A local energy with a node for a quadratic-plus-quartic potential in two dimensions

(a) A particle in two dimensions has H = −∇² + V with V = 4r⁴ + 9r² (ħ²/2m = 1). E₀ < E₁ < … are its levels among radial states. Bound the excited level E₁.
(b) E₀ < E₁ < … are its levels with angular momentum ℓ = 1. The rest is as in (a).
(c) E₀ < E₁ < … are its levels with angular momentum ℓ = 3. The rest is as in (a).

Bounds are rounded outwards (lower ones down, upper ones up). Gaps and percentages come from the rounded numbers as printed.

(a) Here ∇²ψ = ψ″ + ψ′/r, with weight r.

Let ξ = P exp(−∫W dr) have one node. States that vanish at ξ's node form a subspace of codimension one, on which Barta's argument works on each side, so E₁ ≥ inf U with U = Hξ/ξ = V + div W − W² + (2WP′ − ∇²P)/P and div W = W′ + W/r. W is chosen to cancel the pole, and primes mean d/dr.

Take P = r² − 1/4 and W = 4r. Then
  2WP′ − ∇²P = 16r² − 4 = 16(r² − 1/4)
  V + div W − W² = 4r⁴ − 7r² + 8
  U = 4r⁴ − 7r² + 24
  U − 335/16 = 4r⁴ − 7r² + 49/16 = 4(r² − 7/8)² ≥ 0
so E₁ ≥ 335/16 > 20.93.

Upper bound. The eigenvalues of H on any two-dimensional subspace, its Ritz values, lie above E₀ and E₁ in turn. Take φ = e^(−2r²) and the orthogonal χ = (r² − 1/4)φ. Matrix elements are taken as (g, Hh) = ∫(g′h′ + Vgh). Averaging over the normalized φ², ⟨rⁿ⁺²⟩/⟨rⁿ⟩ = (n + 2)/8, so ⟨r²⟩ = 1/4, ⟨r⁴⟩ = 1/8, ⟨r⁶⟩ = 3/32 and ⟨r⁸⟩ = 3/32. Then
  (φ, Hφ) = ⟨4r⁴ + 25r²⟩ = 1/2 + 25/4 = 27/4
  (φ, Hχ) = ⟨4r⁶ + 24r⁴ − 57r²/4⟩ = 3/8 + 3 − 57/16 = −3/16
  (χ, Hχ) = ⟨4r⁸ + 23r⁶ − 113r⁴/4 + 153r²/16⟩ = 3/8 + 69/32 − 113/32 + 153/64 = 89/64
  ‖χ‖² = ⟨r⁴ − r²/2 + 1/16⟩ = 1/8 − 1/8 + 1/16 = 1/16
The Ritz values solve (E − 27/4)(E − 89/4) = 9/16, so E₀ ≤ 29/2 − √((31/4)² + 9/16) = 29/2 − √970/4 < 6.72 and E₁ ≤ 29/2 + √((31/4)² + 9/16) = 29/2 + √970/4 < 22.29.

So 20.93 ≤ E₁ ≤ 22.29, a gap of 8.8% of the spacing E₁ − E₀ (15.5). Numerically (uncertified) E₁ ≈ 22.222. On the same scale the lower bound misses it by 8.3%, and the upper by 0.44%.

(b) Writing ψ = re^(iθ)f(r) makes f a radial function in 4 dimensions, with ∇²f = f″ + 3f′/r and weight r³.

States that vanish at ξ's node form a subspace of codimension one, on which Barta's argument works on each side, so E₁ ≥ inf U with U = Hξ/ξ = V + div W − W² + (2WP′ − ∇²P)/P and div W = W′ + 3W/r.

Take P = r² − 1/2 and W = 4r. Then
  2WP′ − ∇²P = 16r² − 8 = 16(r² − 1/2)
  V + div W − W² = 4r⁴ − 7r² + 16
  U = 4r⁴ − 7r² + 32
  U − 463/16 = 4r⁴ − 7r² + 49/16 = 4(r² − 7/8)² ≥ 0
so E₁ ≥ 463/16 > 28.93.

Upper bound. Take φ = e^(−13r²/6) and the orthogonal χ = (r² − 6/13)φ. Averaging over the normalized φ², ⟨rⁿ⁺²⟩/⟨rⁿ⟩ = 3(n + 4)/26, so ⟨r²⟩ = 6/13, ⟨r⁴⟩ = 54/169, ⟨r⁶⟩ = 648/2197 and ⟨r⁸⟩ = 9720/28561. Then
  (φ, Hφ) = ⟨4r⁴ + 250r²/9⟩ = 216/169 + 500/39 = 7148/507
  (φ, Hχ) = ⟨4r⁶ + 3034r⁴/117 − 838r²/39⟩ = 2592/2197 + 18204/2197 − 1676/169 = −992/2197
  (χ, Hχ) = ⟨4r⁸ + 2818r⁶/117 − 21356r⁴/507 + 3028r²/169⟩ = 38880/28561 + 202896/28561 − 384408/28561 + 18168/2197 = 93552/28561
  ‖χ‖² = ⟨r⁴ − 12r²/13 + 36/169⟩ = 54/169 − 72/169 + 36/169 = 18/169
The Ritz values solve (E − 7148/507)(E − 15592/507) = 492032/257049, so E₀ ≤ 3790/169 − √((4222/507)² + 492032/257049) < 13.99 and E₁ ≤ 3790/169 + √((4222/507)² + 492032/257049) < 30.87.

So 28.93 ≤ E₁ ≤ 30.87, a gap of 12% of the spacing E₁ − E₀ (16.8). Numerically (uncertified) E₁ ≈ 30.775. On the same scale the lower bound misses it by 11%, and the upper by 0.57%.

(c) Writing ψ = r³e^(3iθ)f(r) makes f a radial function in 8 dimensions, with ∇²f = f″ + 7f′/r and weight r⁷.

States that vanish at ξ's node form a subspace of codimension one, on which Barta's argument works on each side, so E₁ ≥ inf U with U = Hξ/ξ = V + div W − W² + (2WP′ − ∇²P)/P and div W = W′ + 7W/r.

Take P = r² − 7/8 and W = 32r/7. Then
  2WP′ − ∇²P = 128r²/7 − 16 = (128/7)(r² − 7/8)
  V + div W − W² = 4r⁴ − 583r²/49 + 256/7
  U = 4r⁴ − 583r²/49 + 384/7
  U − 321/7 = 4r⁴ − 583r²/49 + 9 = 4(r² − 3/2)² + 5r²/49 ≥ 0
so E₁ ≥ 321/7 > 45.85.

Upper bound. Take φ = √r·e^(−5r²/2) and the orthogonal χ = (r² − 9/10)φ. Averaging over the normalized φ², ⟨rⁿ⁺²⟩/⟨rⁿ⟩ = (n + 9)/10, so ⟨1/r²⟩ = 10/7, ⟨r²⟩ = 9/10, ⟨r⁴⟩ = 99/100, ⟨r⁶⟩ = 1287/1000 and ⟨r⁸⟩ = 3861/2000. Then
  (φ, Hφ) = ⟨4r⁴ + 34r² − 5 + 1/(4r²)⟩ = 99/25 + 153/5 − 5 + 5/14 = 10471/350
  (φ, Hχ) = ⟨4r⁶ + 152r⁴/5 − 228r²/5 + 23/4 − 9/(40r²)⟩ = 1287/250 + 3762/125 − 1026/25 + 23/4 − 9/28 = −643/1750
  (χ, Hχ) = ⟨4r⁸ + 134r⁶/5 − 2074r⁴/25 + 6079r²/100 − 63/10 + 81/(400r²)⟩ = 3861/500 + 86229/2500 − 102663/1250 + 54711/1000 − 63/10 + 81/280 = 153711/17500
  ‖χ‖² = ⟨r⁴ − 9r²/5 + 81/100⟩ = 99/100 − 81/50 + 81/100 = 9/50
The Ritz values solve (E − 10471/350)(E − 17079/350) = 413449/551250, so E₀ ≤ 551/14 − √((236/25)² + 413449/551250) < 29.88 and E₁ ≤ 551/14 + √((236/25)² + 413449/551250) < 48.84.

So 45.85 ≤ E₁ ≤ 48.84, a gap of 16% of the spacing E₁ − E₀ (18.9). Numerically (uncertified) E₁ ≈ 48.760. On the same scale the lower bound misses it by 15%, and the upper by 0.42%.